Moment hierarchy for the spin-5/2 Heisenberg model on the J₁–J₂–J₃ triangular lattice, J = (1, −0.8, 0.8)

Spins 5/2 sit on the infinite J₁–J₂–J₃ triangular lattice. Its 2D cell has one site (A), and A(1,0) is A shifted by (1,0) cells. Each cell's nine bonds form three symmetry classes:
class 1, J₁ = 1: A–A(1,0), A–A(0,1), A–A(1,−1) (first neighbours, making a connected net)
class 2, J₂ = −0.8: A–A(1,1), A–A(2,−1), A–A(1,−2) (second neighbours, making separate nets)
class 3, J₃ = 0.8: A–A(2,0), A–A(0,2), A–A(2,−2) (third neighbours, making separate nets)
H = Σ J Sᵢ·Sⱼ counts each bond once, with ħ = 1. Bound the ground-state energy per site, e.

Bounds and proved ranges are rounded outwards (lower ends down, upper ends up). Gaps and percentages come from the printed numbers.

Let c₁, c₂, c₃ be the means of ⟨S·S⟩ over each class. Then e = 3c₁ − 2.4 c₂ + 2.4 c₃. Adding angular momenta shows −c₂ ≥ −25/4 on a bond, 3c₃ ≥ −51/4 on a triangle (A, A(2,0), A(0,2)) and 9c₁ + 3c₂ + 3c₃ ≥ −105/4 on a 6-site simplex (A, A(1,0), A(−1,0), A(0,−1), A(1,−1), A(1,−2)). Multiplying by 3.4, 7/15 and 1/3 and summing gives e ≥ −35.9500.

Any state bounds e from above. These repeat a unit along the given cell vectors, perhaps with commuting or disjoint gates on top, so that interval arithmetic can evaluate them on the infinite lattice.
optimized unit | repeated by | e ≤
three unentangled spins | (1,1) (1,−2) | −31.875 + 10⁻⁶
three spins with 27 commuting gates exp(−iθSᶻSᶻ), one a bond, in local axes | (1,1) (1,−2) | −32.2954
two 6-site clusters | (3,0) (2,−4) | −32.0082
two 6-site clusters joined by six 2-site gates | (3,0) (2,−4) | −32.0568

The matrix ⟨P†Q⟩ over any list of operators is positive semidefinite in every state. A ground state averaged over symmetries keeps its energy, so entries can be equated under translations and 12 point operations, and many vanish or coincide by spin symmetries and time reversal. Optimizing over the remaining entries, or moments, is a semidefinite program, whose dual certificate is verified in interval arithmetic. The list is centred on A, with 1 included, and reach is the sum of an operator's sites' distances from the centre, in bonds. For example, with A, A(1,0), A(1,1) as sites 0 to 2, the matrix's real part, summed over components, includes
P \ Q | S₀ | S₁ | S₂ | iS₀×S₁ | iS₀×S₂
S₀ | 35/4 | c₁ | c₂ | −c₁ | −c₂
S₁ | c₁ | 35/4 | c₁ | c₁ | 0
S₂ | c₂ | c₁ | 35/4 | 0 | c₂
iS₀×S₁ | −c₁ | c₁ | 0 | 1225/16 − c₁ − ⟨(S₀·S₁)²⟩ | (35/4)c₁ − Re⟨(S₀·S₁)(S₀·S₂)⟩
iS₀×S₂ | −c₂ | 0 | c₂ | (35/4)c₁ − Re⟨(S₀·S₁)(S₀·S₂)⟩ | 1225/16 − c₂ − ⟨(S₀·S₂)²⟩

rung | operators added (how many) | moments | e ≥ | relative gap to −32.2954 | uncertified c₁, c₂, c₃ | seconds
1 | Sᵢ to reach 1 (19) | 8 | −44.6251 | 38% | −4.38, 8.75, −4.38 | <0.1
2 | Sᵢ to reach 3 (127) | 48 | −44.6251 | 38% | −4.38, 8.75, −4.38 | 0.1
3 | Sᵢ·Sⱼ on bonds to reach 3 (243) | 431 | −44.6251 | 38% | −4.38, 8.75, −4.38 | 0.9
4 | Sᵢ×Sⱼ on bonds to reach 2 (99) | 610 | −32.6360 | 1.1% | −3.31, 6.19, −3.27 | 3
5 | rank-2 SᵢSⱼ on bonds to reach 3 (243) | 1071 | −32.6360 | 1.1% | −3.31, 6.19, −3.27 | 6
6 | products of spins two steps apart to reach 2 (342) | 2945 | −32.5502 | 0.79% | −3.30, 6.19, −3.25 | 23
Rank 2 is the symmetric traceless part of the tensor product, and pairs two steps apart get all three products. The levels of a bond require −c₂ ≥ −6.25, but rungs 1, 2 and 3 have −8.75, −8.75 and −8.75. Rung 4 has −6.19. Here and below, a list inherits the bound of any list that it contains, where that is higher than its own solve gave.

Starting from rung 5's −32.6360, each group of operators is either dropped or extended by one shell, and the extensions' gains were used to choose rung 6:
operators | e ≥ if dropped | next reach (how many) | moments | e ≥ if extended
Sᵢ | −40.6277 | 4 (217) | 1103 | −32.6090
Sᵢ·Sⱼ on bonds | −39.3545 | 4 (417) | 1350 | −32.6360
Sᵢ×Sⱼ on bonds | −44.6251 | 3 (243) | 1071 | −32.6092
rank-2 SᵢSⱼ on bonds | −32.6360 | 4 (417) | 1901 | −32.6360
products of spins two steps apart | absent | 2 (342) | 2945 | −32.5502
Dropping Sᵢ×Sⱼ on bonds costs most, 11.9891 or 3520% of that rung's gap. Of the extensions that were run, that of products of spins two steps apart gains most, 0.0858 or 25% of that rung's gap.

Rung 6 raises the −35.9500 worked out above to −32.5502, with a separate certificate that isn't printed. So −32.5502 ≤ e ≤ −32.2954, which is 0.4204 to 0.6752 below the unentangled state's −31.875. Minimizing and maximizing a mean under rung 5 and e ≤ −32.2954 bounds it too.
symmetry-averaged mean | rung 6, uncertified | best trial state | proved range
c₁ | −3.299 | −3.244 | −3.417 to −3.139
c₂ | 6.192 | 6.201 | ≥ 6.020
c₃ | −3.246 | −3.201 | −3.398 to −3.062
S·S on A–A(2,1) (2 steps) | −3.079 | not run | −3.252 to −2.833
S·S on A–A(3,0) (2 steps) | 6.135 | not run | ≥ 5.817
S·S on A–A(3,2) (3 steps) | −3.062 | not run | −3.323 to −2.629
S·S on A–A(4,1) (3 steps) | 6.112 | not run | not run
S·S on A–A(4,3) (4 steps) | −3.070 | not run | not run

At other values of the spin S, rung 5 and a state with commuting gates, its repeating unit and angles chosen afresh for each row, give these bounds, beside the rung's uncertified means, all divided by S²:
S | e/S² ≥ | e/S² ≤ | relative gap | c₁ | c₂ | c₃ | S·S on A–A(2,1)
1/2 | −5.8007 | −5.4397 | 6.6% | −0.67 | 0.95 | −0.63 | −0.47
1 | −5.4289 | −5.2688 | 3.0% | −0.58 | 0.98 | −0.56 | −0.48
3/2 | −5.3106 | −5.2123 | 1.9% | −0.55 | 0.98 | −0.54 | −0.49
2 | −5.2545 | −5.1841 | 1.4% | −0.54 | 0.99 | −0.53 | −0.49
3 | −5.2005 | −5.1560 | 0.86% | −0.52 | 0.99 | −0.52 | −0.49